Consistent marginals for a spin-½ Heisenberg strip with three sites and three triangles per cell

Each cell n ∈ ℤ has spins aₙ, bₙ and cₙ of length ½ (ħ = 1), and

H = Σₙ [aₙ·bₙ + bₙ·cₙ + aₙ·cₙ + aₙ·aₙ₊₁ + cₙ·cₙ₊₁ + cₙ·aₙ₊₁].

Bound the ground-state energy per cell, e, by requiring a cluster's density matrix to look translation invariant.

Gaps and percentages come from the printed, rounded numbers, unless stated otherwise.

On the consecutive sites a₁, b₁, c₁, a₂, b₂, c₂, a₃ (written a₁…a₃), sharing each term equally among its copies gives

K = (1/2) (a₁·b₁ + a₂·b₂ + b₁·c₁ + b₂·c₂ + a₁·c₁ + a₂·c₂ + a₁·a₂ + a₂·a₃ + c₁·a₂ + c₂·a₃) + c₁·c₂,

whose translates add up to H. The sectors of K begin at −1.8380 for total spin ½ (14 multiplets), −1.397 for 3/2 (14), −0.342 for 5/2 (6) and 1.5 for 7/2 (1). So e ≥ −1.8380 (bounds are verified and rounded outwards). Averaged over translations, the true state has the same reduced density matrix (marginal) on a₁…a₂ and a₂…a₃, and minimizing ⟨K⟩ under that condition raises the bound to −1.7734. To see what matters, each row below requires one more operator to have the same mean on all its copies in the cluster. Each was picked for its gain and simplicity, from up to 13 tried at that step.

operator | copies' means in the previous optimal density matrix | e ≥ | part of the full gain so far | lost if only this row is dropped (from unrounded values)
aₙ·bₙ | −0.63, −0.42 | −1.8139 | 37% | 46%
cₙ·aₙ₊₁ | −0.21, −0.32 | −1.8024 | 55% | 22%
aₙ·cₙ | 0.118, 0.186 | −1.7747 | 98% | 37%
bₙ·cₙ | −0.310, −0.292 | −1.7738 | 99% | 1%

The multipliers of these conditions add terms that cancel between translates. Rounded, they give the certificate

K′ = 0.1 a₁·b₁ + 0.9 a₂·b₂ + 0.4 b₁·c₁ + 0.6 b₂·c₂ − 0.4 a₁·c₁ + 1.4 a₂·c₂ + 0.5 a₁·a₂ + 0.5 a₂·a₃ + c₁·c₂ + 0.8 c₁·a₂ + 0.2 c₂·a₃.

The sectors of K′ begin at −1.774701 for total spin ½, −1.652 for 3/2, −1.114 for 5/2 and 1.5 for 7/2. So e ≥ −1.77471. The last row's −1.7738 uses the multipliers before rounding, and the full −1.7734 uses all the conditions, in separate certificates.

Matrix-product states of bond dimension χ give e ≤ −1.369 (χ = 2), −1.530 (χ = 4), −1.562 (χ = 8), −1.569 (χ = 16) and −1.571 (χ = 32). The best product state found has −1.000, so the correlation energy is about 0.571. The table's three lower bounds impose no condition, equal means for the terms of H, and equal marginals. The gap from the third to −1.571 is given relative to the correlation energy.

best cluster tried of each length | states | no condition | terms of H | marginals | gap | time
c₁…a₃ | 32 | −1.940 | −1.940 | −1.940 | 65% | 0.05 s
a₁…c₂ | 64 | −2 | −1.940 | −1.940 | 65% | 0.07 s
a₁…a₃ | 128 | −1.8380 | −1.7737 | −1.7734 | 35% | 0.1 s
c₁…a₄ | 256 | −1.799 | −1.668 | −1.667 | 17% | 0.07 s
b₁…a₄ | 512 | −1.758 | −1.658 | −1.638 | 12% | 0.1 s
a₁…a₄ | 1024 | −1.751 | −1.651 | −1.630 | 10% | 0.5 s
a₁…b₄ | 2048 | −1.697 | −1.638 | −1.616 | 7.9% | 1 s
a₁…c₄ | 4096 | −1.713 | −1.633 | −1.616 | 7.9% | 11 s

Hence −1.616 ≤ e ≤ −1.571. The lower bound comes from the marginals on a₁…b₄, by a separate certificate that is not printed. On a₁…c₄, operators outside H close 27% of the gap left at −1.633.

uncertified mean | optimum on 7 spins | on 12 | trial state
aₙ·bₙ | −0.504 | −0.433 | −0.421
bₙ·cₙ | −0.304 | −0.433 | −0.421
aₙ·cₙ | 0.175 | 0.220 | 0.206
aₙ·aₙ₊₁ | −0.345 | −0.330 | −0.304
cₙ·cₙ₊₁ | −0.610 | −0.330 | −0.304
cₙ·aₙ₊₁ | −0.186 | −0.310 | −0.327

The optimum has entropy 1.00 bits on a₁…a₃ but 2.15 on a₁…a₂, a drop that no translation-invariant state can have. On a₁…c₄ the drop is 1.6 bits.